Casimir bounds for a Heisenberg magnet in a field on a square with a triangular roof

Site i has spin sᵢ and spin vector Sᵢ (ħ = 1). Enclose the lowest eigenvalue E₀ of
  (a) H = −S₁·S₂ + 2S₁·S₄ + 3S₁·S₅ + 3S₂·S₃ − S₂·S₅ + 2S₃·S₄ − 11Σᵢ Sᵢᶻ, with spin 2 on sites 1, 2, 3 and 4; 3/2 on site 5
  (b) H = S₁·S₂ + S₁·S₄ + S₁·S₅ + S₂·S₃ + S₂·S₅ + S₃·S₄ − (3/2)Σᵢ Sᵢᶻ, with all spins 1/2

Bounds are rounded outwards (lower ones down, upper ones up). Percentages come from the rounded numbers as printed.

(a) Giving each term its own lowest eigenvalue, E₀ ≥ −167. Larger blocks can do better, and the addition of angular momenta solves some of them.

Two groups of sites whose spins add up to p and q have, at total spin S, a scalar product of at least [S(S+1) − p(p+1) − q(q+1)]/2. When a block's field μ equals one of its allowed values of S, S(S+1)/2 − μS is least there. Allowing single bonds to take shares of the field, write H as the sum of the left sides in
  −S₁·S₂ ≥ −4
  (17/7)(−S₂·S₅) ≥ −51/7
  −S₅ᶻ ≥ −3/2
  2[S₁·S₄ − 3(S₁ + S₄)ᶻ] ≥ 2[(12 − 2·6)/2 − 9] = −18
  (5/2)[S₁·S₅ − (3/2)(S₁ + S₅)ᶻ] ≥ (5/2)[(15/4 − 6 − 15/4)/2 − 9/4] = −105/8
  (1/2)[S₁·S₅ − (5/2)(S₁ + S₅)ᶻ] ≥ (1/2)[(35/4 − 6 − 15/4)/2 − 25/4] = −27/8
  3[S₂·S₃ − 2(S₂ + S₃)ᶻ] ≥ 3[(6 − 2·6)/2 − 4] = −21
  (10/7)[S₂·S₅ − (7/2)(S₂ + S₅)ᶻ] ≥ (10/7)[(63/4 − 6 − 15/4)/2 − 49/4] = −185/14
  S₃·S₄ − 2(S₃ + S₄)ᶻ ≥ (6 − 2·6)/2 − 4 = −7
  S₃·S₄ − 3(S₃ + S₄)ᶻ ≥ (12 − 2·6)/2 − 9 = −9
The shared terms add up: −17/7 + 10/7 = −1 for S₂·S₅; −1 − (5/2)·(3/2) − (1/2)·(5/2) − (10/7)·(7/2) = −11 for S₅ᶻ; −2·3 − (5/2)·(3/2) − (1/2)·(5/2) = −11 for S₁ᶻ; −2·3 − 1·2 − 1·3 = −11 for S₄ᶻ; 5/2 + 1/2 = 3 for S₁·S₅; −3·2 − (10/7)·(7/2) = −11 for S₂ᶻ; −3·2 − 1·2 − 1·3 = −11 for S₃ᶻ; 1 + 1 = 2 for S₃·S₄. So E₀ ≥ −195/2 = −97.5.

Allowing stars (a site with some of its neighbours), write H as the sum of the left sides in
  −S₁·S₂ ≥ −4
  (8/7)(−S₂·S₅) ≥ −24/7
  (17/24)(−S₂ᶻ) ≥ −17/12
  (1/4)[S₁·S₄ − 2(S₁ + S₄)ᶻ] ≥ (1/4)[(6 − 2·6)/2 − 4] = −7/4
  (5/4)[S₁·S₅ − (7/2)(S₁ + S₅)ᶻ] ≥ (5/4)[(63/4 − 6 − 15/4)/2 − 49/4] = −185/16
  (53/24)[S₂·S₃ − 3(S₂ + S₃)ᶻ] ≥ (53/24)[(12 − 2·6)/2 − 9] = −159/8
  (1/7)[S₂·S₅ − (7/2)(S₂ + S₅)ᶻ] ≥ (1/7)[(63/4 − 6 − 15/4)/2 − 49/4] = −37/28
  (29/24)[S₃·S₄ − (S₃ + S₄)ᶻ] ≥ (29/24)[(2 − 2·6)/2 − 1] = −29/4
  (7/4)[S₁·(S₄ + S₅) − (7/2)(S₁ + S₄ + S₅)ᶻ] ≥ (7/4)[(63/4 − 6 − 63/4)/2 − 49/4] = −427/16
  (19/24)[S₃·(S₂ + S₄) − 4(S₂ + S₃ + S₄)ᶻ] ≥ (19/24)[(20 − 6 − 20)/2 − 16] = −361/24
Here −8/7 + 1/7 = −1 for S₂·S₅; −17/24 − (53/24)·3 − (1/7)·(7/2) − (19/24)·4 = −11 for S₂ᶻ; 1/4 + 7/4 = 2 for S₁·S₄; −(1/4)·2 − (5/4)·(7/2) − (7/4)·(7/2) = −11 for S₁ᶻ; −(1/4)·2 − 29/24 − (7/4)·(7/2) − (19/24)·4 = −11 for S₄ᶻ; 5/4 + 7/4 = 3 for S₁·S₅; −(5/4)·(7/2) − (1/7)·(7/2) − (7/4)·(7/2) = −11 for S₅ᶻ; 53/24 + 19/24 = 3 for S₂·S₃; −(53/24)·3 − 29/24 − (19/24)·4 = −11 for S₃ᶻ; 29/24 + 19/24 = 2 for S₃·S₄. So E₀ ≥ −277/3 ≥ −92.3334. Allowing fully connected groups gains nothing. Allowing bipartite blocks (two groups with every bond between them) gains nothing.

For an upper bound, take the state with
  S₂ + S₄ (spin 4) and S₃ coupled to spin 4 up, with scalar product −3 and ⟨S₂ᶻ⟩ = ⟨S₄ᶻ⟩ = 17/10, ⟨S₃ᶻ⟩ = 3/5
  S₁ᶻ = 2, S₅ᶻ = 3/2
In a group of sites at its largest spin p, Sᵢ acts as sᵢ/p times the group's spin, and an inner bond gives sᵢsⱼ. The moments follow from a rule: if spins p and q are coupled to total spin S with Sᶻ = S, the first has the mean z component [S(S+1) + p(p+1) − q(q+1)]/(2S + 2). A bond between separate factors of the state gives ⟨Sᵢᶻ⟩⟨Sⱼᶻ⟩. This gives ⟨H⟩ = −2·(17/10) + 2·2·(17/10) + 3·2·(3/2) + 3·(−3/2) − (17/10)·(3/2) + 2·(−3/2) − 11·(15/2) = −80.15.

Hence −92.3334 ≤ E₀ ≤ −80.15, a gap of 15% of the trial energy's depth below the spectrum's mean (at 0). Numerically (uncertified) E₀ ≈ −82.4652, so the lower bound has 81% of the slack.

(b) Term by term, E₀ ≥ −33/4.

If the spins of two groups of sites add up to p ≥ q, the scalar product of their spin vectors is at least −q(p + 1). Allowing single bonds to take shares of the field, write H as the sum of the left sides in
  (3/4)S₁·S₂ ≥ −(3/4)·(1/2)·(3/2) = −9/16
  (1/4)[S₁·S₂ − (S₁ + S₂)ᶻ] ≥ (1/4)[(2 − 2·(3/4))/2 − 1] = −3/16
  (1/2)S₁·S₄ ≥ −(1/2)·(1/2)·(3/2) = −3/8
  (1/2)[S₁·S₄ − (S₁ + S₄)ᶻ] ≥ (1/2)[(2 − 2·(3/4))/2 − 1] = −3/8
  (1/4)S₁·S₅ ≥ −(1/4)·(1/2)·(3/2) = −3/16
  (3/4)[S₁·S₅ − (S₁ + S₅)ᶻ] ≥ (3/4)[(2 − 2·(3/4))/2 − 1] = −9/16
  (1/2)S₂·S₃ ≥ −3/8
  (1/2)[S₂·S₃ − (S₂ + S₃)ᶻ] ≥ −3/8
  (1/4)S₂·S₅ ≥ −3/16
  (3/4)[S₂·S₅ − (S₂ + S₅)ᶻ] ≥ −9/16
  S₃·S₄ − (S₃ + S₄)ᶻ ≥ (2 − 2·(3/4))/2 − 1 = −3/4
Here 3/4 + 1/4 = 1 for S₁·S₂; −1/4 − 1/2 − 3/4 = −3/2 for S₁ᶻ, S₂ᶻ; 1/2 + 1/2 = 1 for S₁·S₄, S₂·S₃; −1/2 − 1 = −3/2 for S₄ᶻ, S₃ᶻ; 1/4 + 3/4 = 1 for S₁·S₅, S₂·S₅; −3/4 − 3/4 = −3/2 for S₅ᶻ. So E₀ ≥ −9/2 = −4.5.

Allowing stars, write H as the sum of the left sides in
  (3/16)[S₁·S₂ − (S₁ + S₂)ᶻ] ≥ (3/16)[(2 − 2·(3/4))/2 − 1] = −9/64
  (9/16)[S₁·S₄ − (S₁ + S₄)ᶻ] ≥ (9/16)[(2 − 2·(3/4))/2 − 1] = −27/64
  (3/4)[S₁·S₅ − (S₁ + S₅)ᶻ] ≥ −9/16
  (9/16)[S₂·S₃ − (S₂ + S₃)ᶻ] ≥ −27/64
  (3/4)[S₂·S₅ − (S₂ + S₅)ᶻ] ≥ −9/16
  (15/16)[S₃·S₄ − (S₃ + S₄)ᶻ] ≥ (15/16)[(2 − 2·(3/4))/2 − 1] = −45/64
  (3/16)S₁·(S₂ + S₄) ≥ −(3/16)·(1/2)·2 = −3/16
  (1/4)S₁·(S₂ + S₄ + S₅) ≥ −(1/4)·(1/2)·(5/2) = −5/16
  (1/8)S₂·(S₁ + S₃) ≥ −(1/8)·(1/2)·2 = −1/8
  (1/4)S₂·(S₁ + S₃ + S₅) ≥ −5/16
  (1/16)S₃·(S₂ + S₄) ≥ −(1/16)·(1/2)·2 = −1/16
Here 3/16 + 3/16 + 1/4 + 1/8 + 1/4 = 1 for S₁·S₂; −3/16 − 9/16 − 3/4 = −3/2 for S₁ᶻ, S₂ᶻ; 9/16 + 3/16 + 1/4 = 1 for S₁·S₄; −9/16 − 15/16 = −3/2 for S₄ᶻ, S₃ᶻ; 3/4 + 1/4 = 1 for S₁·S₅, S₂·S₅; −3/4 − 3/4 = −3/2 for S₅ᶻ; 9/16 + 1/8 + 1/4 + 1/16 = 1 for S₂·S₃; 15/16 + 1/16 = 1 for S₃·S₄. So E₀ ≥ −61/16 = −3.8125.

Over all pairs of a group with total spin S, Σ Sᵢ·Sⱼ = [S(S+1) − Σ sᵢ(sᵢ+1)]/2. Allowing fully connected groups, write H as the sum of the left sides in
  (5/12)[S₁·S₄ − (S₁ + S₄)ᶻ] ≥ (5/12)[(2 − 2·(3/4))/2 − 1] = −5/16
  (5/12)[S₂·S₃ − (S₂ + S₃)ᶻ] ≥ −5/16
  (2/3)[S₃·S₄ − (S₃ + S₄)ᶻ] ≥ (2/3)[(2 − 2·(3/4))/2 − 1] = −1/2
  (5/18)[S₁·(S₄ + S₅) − (3/2)(S₁ + S₄ + S₅)ᶻ] ≥ (5/18)[(15/4 − 3/4 − 2)/2 − 9/4] = −35/72
  (5/18)S₂·(S₁ + S₃) ≥ −(5/18)·(1/2)·2 = −5/18
  (5/18)[S₂·(S₃ + S₅) − (3/2)(S₂ + S₃ + S₅)ᶻ] ≥ −35/72
  (1/36)S₃·(S₂ + S₄) ≥ −(1/36)·(1/2)·2 = −1/36
  (11/36)S₄·(S₁ + S₃) ≥ −(11/36)·(1/2)·2 = −11/36
  (5/18)[S₁·S₂ + S₁·S₅ + S₂·S₅] ≥ (5/18)(3/4 − 3·(3/4))/2 = −5/24
  (4/9)[S₁·S₂ + S₁·S₅ + S₂·S₅ − (3/2)(S₁ + S₂ + S₅)ᶻ] ≥ (4/9)[(15/4 − 3·(3/4))/2 − 9/4] = −2/3
Here 5/12 + 5/18 + 11/36 = 1 for S₁·S₄; −5/12 − (5/18)·(3/2) − (4/9)·(3/2) = −3/2 for S₁ᶻ, S₂ᶻ; −5/12 − 2/3 − (5/18)·(3/2) = −3/2 for S₄ᶻ, S₃ᶻ; 5/12 + 5/18 + 5/18 + 1/36 = 1 for S₂·S₃; 2/3 + 1/36 + 11/36 = 1 for S₃·S₄; 5/18 + 5/18 + 4/9 = 1 for S₁·S₅, S₁·S₂, S₂·S₅; −(5/18)·(3/2) − (5/18)·(3/2) − (4/9)·(3/2) = −3/2 for S₅ᶻ. So E₀ ≥ −43/12 ≥ −3.5834.

Allowing bipartite blocks, write H as the sum of the left sides in
  (1/8)[S₁·S₄ − (S₁ + S₄)ᶻ] ≥ (1/8)[(2 − 2·(3/4))/2 − 1] = −3/32
  (3/8)[S₁·S₅ − (S₁ + S₅)ᶻ] ≥ (3/8)[(2 − 2·(3/4))/2 − 1] = −9/32
  (1/8)[S₂·S₃ − (S₂ + S₃)ᶻ] ≥ −3/32
  (3/8)[S₂·S₅ − (S₂ + S₅)ᶻ] ≥ −9/32
  (3/8)[S₃·S₄ − (S₃ + S₄)ᶻ] ≥ −9/32
  (1/4)[S₁·(S₄ + S₅) − (3/2)(S₁ + S₄ + S₅)ᶻ] ≥ (1/4)[(15/4 − 3/4 − 2)/2 − 9/4] = −7/16
  (1/4)[S₂·(S₃ + S₅) − (3/2)(S₂ + S₃ + S₅)ᶻ] ≥ −7/16
  (3/8)[S₁·S₂ + S₁·S₅ + S₂·S₅] ≥ (3/8)(3/4 − 3·(3/4))/2 = −9/32
  (5/8)[(S₁ + S₃)·(S₂ + S₄) − (S₁ + S₂ + S₃ + S₄)ᶻ] ≥ (5/8)[(2 − 2·2)/2 − 1] = −5/4
Here 1/8 + 1/4 + 5/8 = 1 for S₁·S₄, S₂·S₃; −1/8 − 3/8 − (1/4)·(3/2) − 5/8 = −3/2 for S₁ᶻ, S₄ᶻ, S₂ᶻ, S₃ᶻ; 3/8 + 1/4 + 3/8 = 1 for S₁·S₅, S₂·S₅; −3/8 − 3/8 − (1/4)·(3/2) − (1/4)·(3/2) = −3/2 for S₅ᶻ; 3/8 + 5/8 = 1 for S₃·S₄, S₁·S₂. So E₀ ≥ −55/16 = −3.4375.

For an upper bound, take the state with
  S₁ + S₃ (spin 1) and S₂ + S₄ (spin 1) coupled to spin 1 up, with scalar product −1 and ⟨S₁ᶻ⟩ = ⟨S₂ᶻ⟩ = ⟨S₃ᶻ⟩ = ⟨S₄ᶻ⟩ = 1/4
  S₅ᶻ = 1/2
This gives ⟨H⟩ = −1/4 − 1/4 + (1/4)·(1/2) − 1/4 + (1/4)·(1/2) − 1/4 − (3/2)·(3/2) = −3.

Hence −3.4375 ≤ E₀ ≤ −3, a gap of 15% of the trial energy's depth below the spectrum's mean (at 0). Numerically E₀ ≈ −3.0590, so the lower bound has 87% of the slack.